Four-photon Rabi model with a Kerr term: lowest level of a sector

A doublet (σz = ±1, σ₊ = σ₋† = |↑⟩⟨↓|) couples to an untruncated oscillator a. In units of a's quantum,
H = a†a + 1.5σz + 0.25a†²a² + 0.08(a⁴ + a†⁴)(σ₊ + σ₋).
Enclose the lowest energy E among the states that H connects to |0,↑⟩ (no quanta).

Bounds are rounded outwards (lower ones down, upper ones up). Gaps, misses and percentage errors come from the printed numbers.

a⁴σ₋ annihilates |0,↑⟩, and a†⁴σ₋ and a†⁴σ₊ alternately generate |0,↑⟩, |4,↓⟩, |8,↑⟩, |12,↓⟩, |16,↑⟩, …. In this chain d(n) = ⟨n|H|n⟩ and β(n) = ⟨n−1|H|n⟩², counting sites from 0.
|8j,↑⟩: d(2j) = 8j + 1.5 + 0.25(8j)(8j−1) = 16j² + 6j + 1.5, β(2j) = 0.0064(8j)(8j−1)(8j−2)(8j−3).
|8j+4,↓⟩: d(2j+1) = (8j+4) − 1.5 + 0.25(8j+4)(8j+3) = 16j² + 22j + 5.5, β(2j+1) = 0.0064(8j+4)(8j+3)(8j+2)(8j+1).
Thus d = 1.5, 5.5, 23.5, 43.5, 77.5, 113.5, 163.5, 215.5, … and β = 0, 0.1536, 10.752, 76.032, 279.552, 744.192, 1632.1536, 3144.96, ….

For any weight q > 0, a link can lower the energy by at most qψ(n)² + (β/q)ψ(n−1)², by a completed square. So H ≥ diag R, with R(n) = d(n) − q(n) − β(n+1)/q(n+1) and q(0) = 0. The weights q(2j) = 0.2(8j)(8j−1) and q(2j+1) = 0.2(8j+4)(8j+3) give
R(2j) = 16j² + 6j + 1.5 − 0.2(8j)(8j−1) − 0.032(8j+2)(8j+1) = 1.152j² + 6.832j + 1.436,
R(2j+1) = 16j² + 22j + 5.5 − 0.2(8j+4)(8j+3) − 0.032(8j+6)(8j+5) = 1.152j² + 7.984j + 2.14.
So R = 1.436, 2.14, 9.42, 11.276, 19.708, … and E ≥ R(0) = 1.436.

Now keep sites 0 to 3 exact. Beyond site 3, R(n) ≥ R(4) = 19.708 ≥ x = 1.456, so there the pivots of H − x, eliminated inwards by p(n) = d(n) − x − β(n+1)/p(n+1), are at least q(n). From q(4) = 48, rounding down:
p(3): 42.044 − 279.552/48 → 36.22
p(2): 22.044 − 76.032/36.22 → 19.9448
p(1): 4.044 − 10.752/19.9448 → 3.5049
p(0): 0.044 − 0.1536/3.5049 → 0.0001
All are positive, so E ≥ 1.456. The state ψ = (500, −56, 9, −2) has Σψ² = 253221 and Σdψ² = 375000 + 17248 + 1903.5 + 174 = 394325.5, and the links subtract 2(28000√0.1536 + 504√10.752 + 18√76.032) ≥ 25566, so ⟨H⟩ ≤ (394325.5 − 25566)/253221 ≤ 1.4563.

The coupling lowers the level by S = d(0) − E ≈ 0.0438. Each row is a separate certificate, whose pivots keep more digits than the worked ones.
last site kept | lower (pivots) | upper (chain cut there) | gap/S | time
1 | 1.450 | 1.462 | 0.27 | 5 ms
2 | 1.45590 | 1.45680 | 0.021 | 5 ms
3 | 1.456173 | 1.456270 | 0.0022 | 6 ms
4 | 1.4562031 | 1.4562126 | 2.2e-4 | 6 ms
6 | 1.45620569 | 1.45620581 | 2.7e-6 | 9 ms
7 | 1.456205719 | 1.456205733 | 3.2e-7 | 9 ms

The bound 1.436 misses by 46% of S, of which 57% is ⟨R⟩ − R(0) and 43% the dropped squares. Uncertified, ⟨a†a⟩ ≈ 0.0522 and ⟨σz⟩ ≈ 0.975.

Second-order perturbation theory about site 0 gives 1.5 − 0.1536/4 ≈ 1.461600, which is too high by 12% of S. Fourth order adds (0.1536/4²)(0.1536/4 − 10.752/22) ≈ −0.004323, and the sum, 1.457277, is too high by 2.4% of S. Without the even links (rotating-wave approximation) the lowest level is in the pair |0,↑⟩, |4,↓⟩, at 3.5 − √(2² + 0.1536) ≈ 1.4620, which is too high by 13% of S.

With the couplings scaled by λ, new round weights, and the miss and S taken from each row's upper bound:
λ | bound from the least R | E | its miss/S
0.25 | 1.49600 | [1.49758, 1.49759] | 66%
0.5 | 1.48400 | [1.49011, 1.49012] | 62%
1.5 | 0.880 | [1.370, 1.371] | 381%